Euler–Rayleigh sums for a confined well on the line

(a) A particle on the line is kept in |x| < 1, with ∂ψ/∂n = −4ψ at |x| = 1. It has H = p² − λv, with ħ = 1 and v = 3 − |x|. Enclose the coupling λ₁ above which it has a negative level. Also bound the next such coupling λ₂ with the same symmetry.
(b) As in (a), with v = 3 − x².
(c) As in (a), with v = 3 − |x|³.

Bounds are rounded outwards (lower ones down, upper ones up). Gaps and percentages come from the rounded numbers as printed.

(a) The lowest state f is even, so work on 0 < x < 1. The wall sets f′(1) = −4f(1). The regular solution of −f″ = λvf is Σ(−λ)ᵏfₖ, with f₀ = 1, and each xⁿ in vfₖ puts xⁿ⁺²/((n + 1)(n + 2)) into fₖ₊₁. With cₖ = fₖ(1) + fₖ′(1)/4, Σ(−λ)ᵏcₖ is entire of order ½ and equals Π(1 − λ/λⱼ). Newton's identities give sₖ = Σλⱼ⁻ᵏ, and sₖ^(−1/k) < λ₁ < sₖ₋₁/sₖ.

Order 1:
  f₁ = 3x²/2 − x³/6
  c₁ = 9/4 − 7/24 = 47/24
  s₁ = c₁ = 47/24
so λ₁ ≥ 0.5106.

Order 2:
  f₂ = 3x⁴/8 − x⁵/10 + x⁶/180
  c₂ = 3/4 − 9/40 + 1/72 = 97/180
  s₂ = c₁s₁ − 2c₂ = 2209/576 − 97/90 = 2647/960
so λ₁ ≥ 0.6022 and λ₁ ≤ 0.7103.

Order 3:
  f₃ = 3x⁶/80 − 9x⁷/560 + x⁸/480 − x⁹/12960
  c₃ = 3/32 − 99/2240 + 1/160 − 13/51840 = 20159/362880
  s₃ = c₁s₂ − c₂s₁ + 3c₃ = 124409/23040 − 4559/4320 + 20159/120960 = 242513/53760
so λ₁ ≥ 0.60521 and λ₁ ≤ 0.61124.

Order 4:
  f₄ = 9x⁸/4480 − x⁹/840 + x¹⁰/4032 − x¹¹/47520 + x¹²/1710720
  c₄ = 27/4480 − 13/3360 + 1/1152 − 1/12672 + 1/427680 = 35317/11975040
  s₄ = c₁s₃ − c₂s₂ + c₃s₁ − 4c₄ = 11398111/1290240 − 256759/172800 + 947473/8709120 − 35317/2993760 = 528336749/70963200
so λ₁ ≥ 0.605383 and λ₁ ≤ 0.605897.

So 0.605383 ≤ λ₁ ≤ 0.605897, a gap of 0.085% of λ₁ itself. Numerically (uncertified) λ₁ ≈ 0.6053963. On the same scale the lower bounds 0.510600, 0.602200, 0.605210 and 0.605383 miss it by 16%, 0.53%, 0.031% and 0.0022%, and the upper bounds 0.710300, 0.611240 and 0.605897 by 17%, 0.97% and 0.083%.

Removing the first term from s₂, which works best, gives λ₂ ≥ (2647/960 − 1/0.605897²)^(−1/2) ≥ 5.4, against about 6.34 (uncertified).

(b) Order 1:
  f₁ = 3x²/2 − x⁴/12
  c₁ = 9/4 − 1/6 = 25/12
  s₁ = c₁ = 25/12
so λ₁ ≥ 0.48.

Order 2:
  f₂ = 3x⁴/8 − 7x⁶/120 + x⁸/672
  c₂ = 3/4 − 7/48 + 1/224 = 409/672
  s₂ = c₁s₁ − 2c₂ = 625/144 − 409/336 = 787/252
so λ₁ ≥ 0.5658 and λ₁ ≤ 0.6671.

Order 3:
  f₃ = 3x⁶/80 − 11x⁸/1120 + 211x¹⁰/302400 − x¹²/88704
  c₃ = 3/32 − 33/1120 + 211/86400 − 1/22176 = 443627/6652800
  s₃ = c₁s₂ − c₂s₁ + 3c₃ = 19675/3024 − 10225/8064 + 443627/2217600 = 161519/29700
so λ₁ ≥ 0.56864 and λ₁ ≤ 0.57426.

So 0.56864 ≤ λ₁ ≤ 0.57426, a gap of 0.99% of λ₁ itself. Numerically (uncertified) λ₁ ≈ 0.568819. On the same scale the lower bounds 0.48000, 0.56580 and 0.56864 miss it by 16%, 0.53% and 0.031%, and the upper bounds 0.66710 and 0.57426 by 17% and 0.96%.

Removing the first term from s₂, which works best, gives λ₂ ≥ (787/252 − 1/0.57426²)^(−1/2) ≥ 3.3, against about 5.98 (uncertified).

(c) Order 1:
  f₁ = 3x²/2 − x⁵/20
  c₁ = 9/4 − 9/80 = 171/80
  s₁ = c₁ = 171/80
so λ₁ ≥ 0.4678.

Order 2:
  f₂ = 3x⁴/8 − 11x⁷/280 + x¹⁰/1800
  c₂ = 3/4 − 121/1120 + 7/3600 = 32453/50400
  s₂ = c₁s₁ − 2c₂ = 29241/6400 − 32453/25200 = 264587/80640
so λ₁ ≥ 0.552 and λ₁ ≤ 0.6515.

Order 3:
  f₃ = 3x⁶/80 − 23x⁹/3360 + 43x¹²/138600 − x¹⁵/378000
  c₃ = 3/32 − 299/13440 + 43/34650 − 19/1512000 = 2419337/33264000
  s₃ = c₁s₂ − c₂s₁ + 3c₃ = 5027153/716800 − 616607/448000 + 2419337/11088000 = 83100271/14192640
so λ₁ ≥ 0.55482 and λ₁ ≤ 0.56038.

So 0.55482 ≤ λ₁ ≤ 0.56038, a gap of 1.0% of λ₁ itself. Numerically (uncertified) λ₁ ≈ 0.554992. On the same scale the lower bounds 0.46780, 0.55200 and 0.55482 miss it by 16%, 0.54% and 0.031%, and the upper bounds 0.65150 and 0.56038 by 17% and 0.97%.

Removing the first term from s₂, which works best, gives λ₂ ≥ (264587/80640 − 1/0.56038²)^(−1/2) ≥ 3.2, against about 5.79 (uncertified).